Testing second-order perturbation theory for a quartic single well

(a) A particle on the line has H = −d²/dx² + V with V = x⁴ − x³ + x² + 2x/5 (ħ²/2m = 1). E₀ is its lowest energy. Let C be the energy through second order in P = x⁴ − x³ + 2x/5. First order is too high and the second-order term is negative, which suggests E₀ ≥ C. Prove or refute this.
(b) As in (a), with V = x⁴ − x³ + x² + 4x/3 and P = x⁴ − x³ + 4x/3.
(c) As in (a), with V = x⁴ − x³ + x² + 2x and P = x⁴ − x³ + 2x.

Bounds are rounded outwards (lower ones down, upper ones up), and in the proof C is rounded towards E₀. Gaps and percentages come from the rounded numbers as printed.

(a) Without P the state is φ = e^(−x²/2), at energy 1. Averaging over the normalized φ², x is Gaussian with mean 0 and variance 1/2, so ⟨x⟩ = 0, ⟨x²⟩ = 1/2, ⟨x³⟩ = 0, ⟨x⁴⟩ = 3/4, ⟨x⁵⟩ = 0, ⟨x⁶⟩ = 15/8, ⟨x⁷⟩ = 0 and ⟨x⁸⟩ = 105/16. Then the first order is ⟨x⁴ − x³ + 2x/5⟩ = 3/4. The correction gφ solves −g″ + 2xg′ = −x⁴ + x³ − 2x/5 + 3/4, and matching powers gives g = −x⁴/8 + x³/6 − 3x²/8 + 3x/10. The second order is
  ⟨g(P − 3/4)⟩ = ⟨−x⁸/8 + 7x⁷/24 − 13x⁶/24 + 5x⁵/8 − 67x⁴/480 − 11x³/40 + 321x²/800 − 9x/40⟩ = −105/128 − 65/64 − 67/640 + 321/1600 = −87/50
so C = 1 + 3/4 − 87/50 = 1/100 = 0.01.

For real W(x), integrating ‖ψ′ + Wψ‖² by parts gives H = A†A + U, with A = d/dx + W and U = V + W′ − W². As A†A ≥ 0, E₀ ≥ inf U, and a number lies under U if the difference can be written with no negative term. With W = ax, U = x⁴ − x³ + (1 − a²)x² + 2x/5 + a, and inf U is largest near a = 1.24. For W = 4x/3,
  W′ = 4/3 and W² = 16x²/9
  U = x⁴ − x³ − 7x²/9 + 2x/5 + 4/3
  U − 19/20 = x⁴ − x³ − 7x²/9 + 2x/5 + 23/60 = (x² − x/2 − 11/20)² + (13/180)(x − 27/26)² + 23/7800 ≥ 0
so E₀ ≥ 19/20 = 0.95. That exceeds C, so the claim is true here.

Upper bound. The mean energy of any trial state is at least E₀. Take ψ = φ = e^(−3(x − 1/8)²/4), so that ψ′/φ = 3/16 − 3x/2. Averaging over the normalized φ², x is Gaussian with mean 1/8 and variance 1/3, so ⟨x⟩ = 1/8, ⟨x²⟩ = 67/192, ⟨x³⟩ = 65/512 and ⟨x⁴⟩ = 4483/12288. Then
  kinetic = ⟨9x²/4 − 9x/16 + 9/256⟩ = 201/256 − 9/128 + 9/256 = 3/4
  potential = ⟨x⁴ − x³ + x² + 2x/5⟩ = 4483/12288 − 65/512 + 67/192 + 1/20 = 39127/61440
and E₀ ≤ 3/4 + 39127/61440 = 85207/61440 < 1.387.

So 0.950 ≤ E₀ ≤ 1.387, a gap of 31% of the zero-point energy (1.40). Numerically (uncertified) E₀ ≈ 1.3620. On the same scale the lower bound misses it by 29%, and the upper by 1.8%. C = 0.01 lies below the numerical E₀ by 97% of that scale.

(b) Without P the state is φ = e^(−x²/2), at energy 1. Averaging over the normalized φ², x is Gaussian with mean 0 and variance 1/2, so ⟨x⟩ = 0, ⟨x²⟩ = 1/2, ⟨x³⟩ = 0, ⟨x⁴⟩ = 3/4, ⟨x⁵⟩ = 0, ⟨x⁶⟩ = 15/8, ⟨x⁷⟩ = 0 and ⟨x⁸⟩ = 105/16. Then the first order is ⟨x⁴ − x³ + 4x/3⟩ = 3/4. The correction gφ solves −g″ + 2xg′ = −x⁴ + x³ − 4x/3 + 3/4, and matching powers gives g = −x⁴/8 + x³/6 − 3x²/8 − x/6. The second order is
  ⟨g(P − 3/4)⟩ = ⟨−x⁸/8 + 7x⁷/24 − 13x⁶/24 + x⁵/24 + 139x⁴/288 − 5x³/8 + 17x²/288 + x/8⟩ = −105/128 − 65/64 + 139/384 + 17/576 = −13/9
so C = 1 + 3/4 − 13/9 = 11/36 < 0.306.

With W = ax, U = x⁴ − x³ + (1 − a²)x² + 4x/3 + a, and inf U is largest near a = 1.28. For W = x,
  W′ = 1 and W² = x²
  U = x⁴ − x³ + 4x/3 + 1
  U − 1/2 = x⁴ − x³ + 4x/3 + 1/2 = (x² − x/2 − 1/2)² + (3/4)(x + 5/9)² + 1/54 ≥ 0
so E₀ ≥ 1/2 = 0.5. That exceeds C, so the claim is true here.

Upper bound. Take ψ = φ = e^(−4(x + 1/20)²/5), so that ψ′/φ = −8x/5 − 2/25. Averaging over the normalized φ², x is Gaussian with mean −1/20 and variance 5/16, so ⟨x⟩ = −1/20, ⟨x²⟩ = 63/200, ⟨x³⟩ = −47/1000 and ⟨x⁴⟩ = 23813/80000. Then
  kinetic = ⟨64x²/25 + 32x/125 + 4/625⟩ = 504/625 − 8/625 + 4/625 = 4/5
  potential = ⟨x⁴ − x³ + x² + 4x/3⟩ = 23813/80000 + 47/1000 + 63/200 − 1/15 = 142319/240000
and E₀ ≤ 4/5 + 142319/240000 < 1.393.

So 0.500 ≤ E₀ ≤ 1.393, a gap of 54% of the zero-point energy (1.65). Numerically (uncertified) E₀ ≈ 1.3584. On the same scale the lower bound misses it by 52%, and the upper by 2.1%. C ≈ 0.3056 lies below the numerical E₀ by 64% of that scale.

(c) Without P the state is φ = e^(−x²/2), at energy 1. Averaging over the normalized φ², x is Gaussian with mean 0 and variance 1/2, so ⟨x⟩ = 0, ⟨x²⟩ = 1/2, ⟨x³⟩ = 0, ⟨x⁴⟩ = 3/4, ⟨x⁵⟩ = 0, ⟨x⁶⟩ = 15/8, ⟨x⁷⟩ = 0 and ⟨x⁸⟩ = 105/16. Then the first order is ⟨x⁴ − x³ + 2x⟩ = 3/4. The correction gφ solves −g″ + 2xg′ = −x⁴ + x³ − 2x + 3/4, and matching powers gives g = −x⁴/8 + x³/6 − 3x²/8 − x/2. The second order is
  ⟨g(P − 3/4)⟩ = ⟨−x⁸/8 + 7x⁷/24 − 13x⁶/24 − 3x⁵/8 + 89x⁴/96 − 7x³/8 − 23x²/32 + 3x/8⟩ = −105/128 − 65/64 + 89/128 − 23/64 = −3/2
so C = 1 + 3/4 − 3/2 = 1/4 = 0.25.

With W = bx + a, U = x⁴ − x³ + (1 − b²)x² + (2 − 2ab)x + b − a², and inf U is largest near a = 0.480 and b = 1.42. For W = 4x/3 + 1/3,
  W′ = 4/3 and W² = 16x²/9 + 8x/9 + 1/9
  U = x⁴ − x³ − 7x²/9 + 10x/9 + 11/9
  U − 3/5 = x⁴ − x³ − 7x²/9 + 10x/9 + 28/45 = (x² − x/2 − 2/3)² + (5/18)(x + 4/5)² + x²/36 ≥ 0
so E₀ ≥ 3/5 = 0.6. That exceeds C, so the claim is true here.

Upper bound. Take ψ = φ = e^(−(x + 1/4)²), so that ψ′/φ = −2x − 1/2. Averaging over the normalized φ², x is Gaussian with mean −1/4 and variance 1/4, so ⟨x⟩ = −1/4, ⟨x²⟩ = 5/16, ⟨x³⟩ = −13/64 and ⟨x⁴⟩ = 73/256. Then
  kinetic = ⟨4x² + 2x + 1/4⟩ = 5/4 − 1/2 + 1/4 = 1
  potential = ⟨x⁴ − x³ + x² + 2x⟩ = 73/256 + 13/64 + 5/16 − 1/2 = 77/256
and E₀ ≤ 1 + 77/256 = 333/256 < 1.301.

A more flexible state does better. Take ψ = (1 + 2x/5)φ with φ = e^(−3(x + 1/2)²/4), so that ψ′/φ = −3x²/5 − 9x/5 − 7/20. Averaging over the normalized φ², x is Gaussian with mean −1/2 and variance 1/3, so ⟨x⟩ = −1/2, ⟨x²⟩ = 7/12, ⟨x³⟩ = −5/8, ⟨x⁴⟩ = 43/48, ⟨x⁵⟩ = −41/32 and ⟨x⁶⟩ = 1229/576. Then
  norm = ⟨4x²/25 + 4x/5 + 1⟩ = 7/75 − 2/5 + 1 = 52/75
  kinetic = ⟨9x⁴/25 + 54x³/25 + 183x²/50 + 63x/50 + 49/400⟩ = 129/400 − 27/20 + 427/200 − 63/100 + 49/400 = 3/5
  potential = ⟨4x⁶/25 + 16x⁵/25 + 9x⁴/25 + 3x³/25 + 13x²/5 + 2x⟩ = 1229/3600 − 41/50 + 129/400 − 3/40 + 91/60 − 1 = 257/900
and E₀ ≤ (3/5 + 257/900)/(52/75) = 797/624 < 1.278.

So 0.600 ≤ E₀ ≤ 1.278, a gap of 37% of the zero-point energy (1.82). Numerically (uncertified) E₀ ≈ 1.2579. On the same scale the lower bound misses it by 36%, and the upper bounds 1.301 and 1.278 by 2.4% and 1.1%. C = 0.25 lies below the numerical E₀ by 55% of that scale.